One- and two-photon Jaynes–Cummings model with a Stark term: fifth level of a sector

A doublet (σz = ±1, σ₊ = σ₋† = |↑⟩⟨↓|) couples to an untruncated oscillator a. In units of a's quantum,
H = a†a + 0.1σz − 0.1σz a†a + 0.6(a²σ₊ + a†²σ₋) + 0.4(aσ₊ + a†σ₋).
Enclose the fifth-lowest eigenvalue E among the states that H connects to |1,↓⟩ (one quantum).

Bounds are rounded outwards (lower ones down, upper ones up). Gaps come from the printed numbers.

a²σ₊ annihilates |1,↓⟩, and aσ₊ and a†²σ₋ alternately generate |1,↓⟩, |0,↑⟩, |2,↓⟩, |1,↑⟩, |3,↓⟩, …. In this chain d(n) = ⟨n|H|n⟩ and β(n) = ⟨n−1|H|n⟩², counting sites from 0.
|j+1,↓⟩: d(2j) = (j+1) − 0.1 + 0.1(j+1) = 1.1j + 1, β(2j) = 0.36j(j+1).
|j,↑⟩: d(2j+1) = j + 0.1 − 0.1j = 0.9j + 0.1, β(2j+1) = 0.16(j+1).
Thus d = 1, 0.1, 2.1, 1, 3.2, 1.9, 4.3, 2.8, … and β = 0, 0.16, 0.72, 0.32, 2.16, 0.48, 4.32, 0.64, ….

For any weight q > 0, a link can lower the energy by at most qψ(n)² + (β/q)ψ(n−1)², by a completed square. So H ≥ diag R, with R(n) = d(n) − q(n) − β(n+1)/q(n+1) and q(0) = 0. For the tail, q(2j) = 0.8(j+1) and q(2j+1) = 0.16(j+1) give, for n ≥ 1,
R(2j) = 1.1j + 1 − 0.8(j+1) − 1 = 0.3j − 0.8,
R(2j+1) = 0.9j + 0.1 − 0.16(j+1) − 0.45(j+1) = 0.29j − 0.51.
Beyond site 14, R(n) ≥ R(15) = 1.52 ≥ x = 1.103, so there the pivots of H − x, eliminated inwards by p(n) = d(n) − x − β(n+1)/p(n+1), are at least q(n). From q(15) = 1.28, rounding down:
p(14): 7.597 − 1.28/1.28 → 6.597
p(13): 4.397 − 20.16/6.597 → 1.341
p(12): 6.497 − 1.12/1.341 → 5.661
p(11): 3.497 − 15.12/5.661 → 0.826
p(10): 5.397 − 0.96/0.826 → 4.234
p(9): 2.597 − 10.8/4.234 → 0.046
p(8): 4.297 − 0.8/0.046 → −13.095
p(7): 1.697 + 7.2/13.095 → 2.246
p(6): 3.197 − 0.64/2.246 → 2.912
p(5): 0.797 − 4.32/2.912 → −0.687
p(4): 2.097 + 0.48/0.687 → 2.795
p(3): −0.103 − 2.16/2.795 → −0.876
p(2): 0.997 + 0.32/0.876 → 1.362
p(1): −1.003 − 0.72/1.362 → −1.532
p(0): −0.103 + 0.16/1.532 → 0.001
With four negative pivots, Sylvester's law of inertia allows at most four levels below x, so E ≥ 1.103.

Cutting the chain after site 14 can only raise each level (Ritz). At x = 1.106, rounding up:
p(14): 7.594 → 7.594
p(13): 4.394 − 20.16/7.594 → 1.74
p(12): 6.494 − 1.12/1.74 → 5.851
p(11): 3.494 − 15.12/5.851 → 0.91
p(10): 5.394 − 0.96/0.91 → 4.34
p(9): 2.594 − 10.8/4.34 → 0.106
p(8): 4.294 − 0.8/0.106 → −3.253
p(7): 1.694 + 7.2/3.253 → 3.908
p(6): 3.194 − 0.64/3.908 → 3.031
p(5): 0.794 − 4.32/3.031 → −0.631
p(4): 2.094 + 0.48/0.631 → 2.855
p(3): −0.106 − 2.16/2.855 → −0.862
p(2): 0.994 + 0.32/0.862 → 1.366
p(1): −1.006 − 0.72/1.366 → −1.533
p(0): −0.106 + 0.16/1.533 → −0.001
Five are negative, so E < 1.106.

Likewise, with more digits and enough sites to converge, for levels 1 to 6:
level | uncoupled | lower | upper
1 | 0.1 | −0.3738 | −0.3737
2 | 1 | 0.0653 | 0.0654
3 | 1 | 0.4959 | 0.4960
4 | 1.9 | 0.9174 | 0.9175
5 | 2.1 | 1.1044 | 1.1045
6 | 2.8 | 1.3349 | 1.3350
Levels 4 and 5 stay at least 0.186 apart.

Levels 4 to 6 have the mean spacing D ≈ 0.209. Each row is a separate certificate, whose pivots keep more digits than the worked ones.
last site kept | lower (pivots) | upper (chain cut there) | gap/D | time
4 | 0.07 (tail) | 3.98 | 19 | 4 ms
6 | 0.36 (tail) | 2.50 | 10 | 3 ms
9 | 0.70 (tail) | 1.17 | 2.2 | 3 ms
12 | 1.10411 | 1.10495 | 0.0040 | 4 ms
16 | 1.104407 | 1.104431 | 1.1e-4 | 5 ms
20 | 1.104420206 | 1.104420298 | 4.4e-7 | 5 ms
(tail): set by the least R further out.

The uncertified eigenvector's largest weights are 89.0% on |1,↓⟩, 6.1% on |0,↑⟩ and 2.3% on |2,↓⟩, with ⟨a†a⟩ ≈ 1.01 and ⟨σz⟩ ≈ −0.841.